Ground-state energy of a 1:1:1 mixture of point ions with Z = 1, 2 and 4 in 2 dimensions

Classical point ions of the species P, Q and R, with charges Z = 1, 2 and 4, fill a plane in the proportions 1:1:1. The pair energy is Z_i Z_j/r. A rigid background of charge density −1 neutralizes them, so a formula unit takes the area 7. Bound E₀, the infimum of the energy per formula unit PQR over all periodic arrangements, with any cell.

Bounds are rounded outwards (lower ones down, upper ones up). Gaps and other differences come from the printed bounds.

Write 1/r = ∫ exp(−τr²) dτ/√(πτ). Each Gaussian is nonnegative and so is its transform, so it contributes at least the larger of 0 and ½[7π/τ − 21], from the mean density and ΣZ² = 21, before the background removes the first term. They cross at τ = (1/3)π. Integrating gives Onsager's smearing bound, E₀ ≥ −2 × 21 × √(1/3) ≥ −24.249.

Neutral crystals can coexist as thick slabs, and their energies add. The table gives Ewald energies per particle. It has the pure crystals and the best compounds tried (overall or for this composition), whose free parameters are tuned within a range.
formula | structure type | if unmixed | change | value, at most
P | triangular | – | – | −1.960515
Q | triangular | – | – | −5.545176
R | triangular | – | – | −15.684126
PR | checkerboard | −8.822321 | −0.036 | −8.858054
PQR | three-sublattice | −7.729939 | 0.011 | −7.718487
PR₂ | double rows (b/a = 3.75) | −11.109589 | −0.024 | −11.133397
PR₂ | snub square | −11.109589 | −0.019 | −11.128808
P₂Q | centred honeycomb | −3.155402 | −0.0011 | −3.156513
P₂R | double rows (b/a = 2.63) | −6.535052 | −0.042 | −6.576806
P₂R | centred honeycomb | −6.535052 | −0.025 | −6.560013
P₄R | squares in squares | −4.705237 | −0.030 | −4.735027
The lowest combination with the right composition is Q + PR, with E ≤ −23.2612. Here PR is p4mm with a = 2.236, P at (0, 0), R at (1/2, 1/2).

More generally, replace each pair energy by a smooth h_ij(r) that is no larger. If the matrix of Fourier transforms ĥ_ij(k) is positive semidefinite, the sum of h over all pairs and self-pairs is a sum of squares over k, so keeping k = 0 alone gives E₀ ≥ [Σ n_i n_j ∫(h_ij − v_ij)/7 − Σ n_i h_ii(0)]/2, where n = 1, 1, 1 and v_ij is the true pair energy. A semidefinite program takes h_ij as a Gaussian-smoothed pair energy plus a polynomial in r² times a Gaussian, and interval arithmetic verifies it. Its dual is the relaxed optimum, a set of neighbour shells (uncertified, and counted only above 0.02 neighbours) that no crystal need have. The table has the nearest shell of the pairs with R. Gaps are relative to the size of the upper bound.
method | R around P | R around Q | R around R | lower bound | gap | seconds (per Gaussian width)
Gaussians | – | – | – | −24.249 | 4.2% | –
degree 3 | 2.98 at 1.64 | 4.06 at 1.88 | 1.6 at 2.22 | −23.3308 | 0.30% | 0.4
degree 7 | 3.14 at 1.61 | 3.38 at 1.84 | 1.46 at 2.19 | −23.2888 | 0.12% | 0.5
degree 15 | 3.09 at 1.61 | 3.39 at 1.83 | 1.18 at 2.14 | −23.2852 | 0.10% | 1.2
degree 25 | 3.11 at 1.61 | 3.38 at 1.83 | 1.17 at 2.14 | −23.2851 | 0.10% | 3.8
So −23.2851 ≤ E₀ ≤ −23.2612. For comparison, Q has 6 Q around Q at 1.52; PR has 4 P around P at 2.24, 4 R around P at 1.58 and 4 R around R at 2.24.

Do the species mix? For one species with Z = 1 at density 1, the same method proves an energy ε of at least −1.9605158 per particle. By scaling, a fully separated state, whatever its crystals, has E ≥ Σ n Z^(3/2) ε ≥ −23.1899, and the pure crystals above give E ≤ −23.1898. The combination above is lower, so mixing saves between 0.0713 and 0.0953 per formula unit.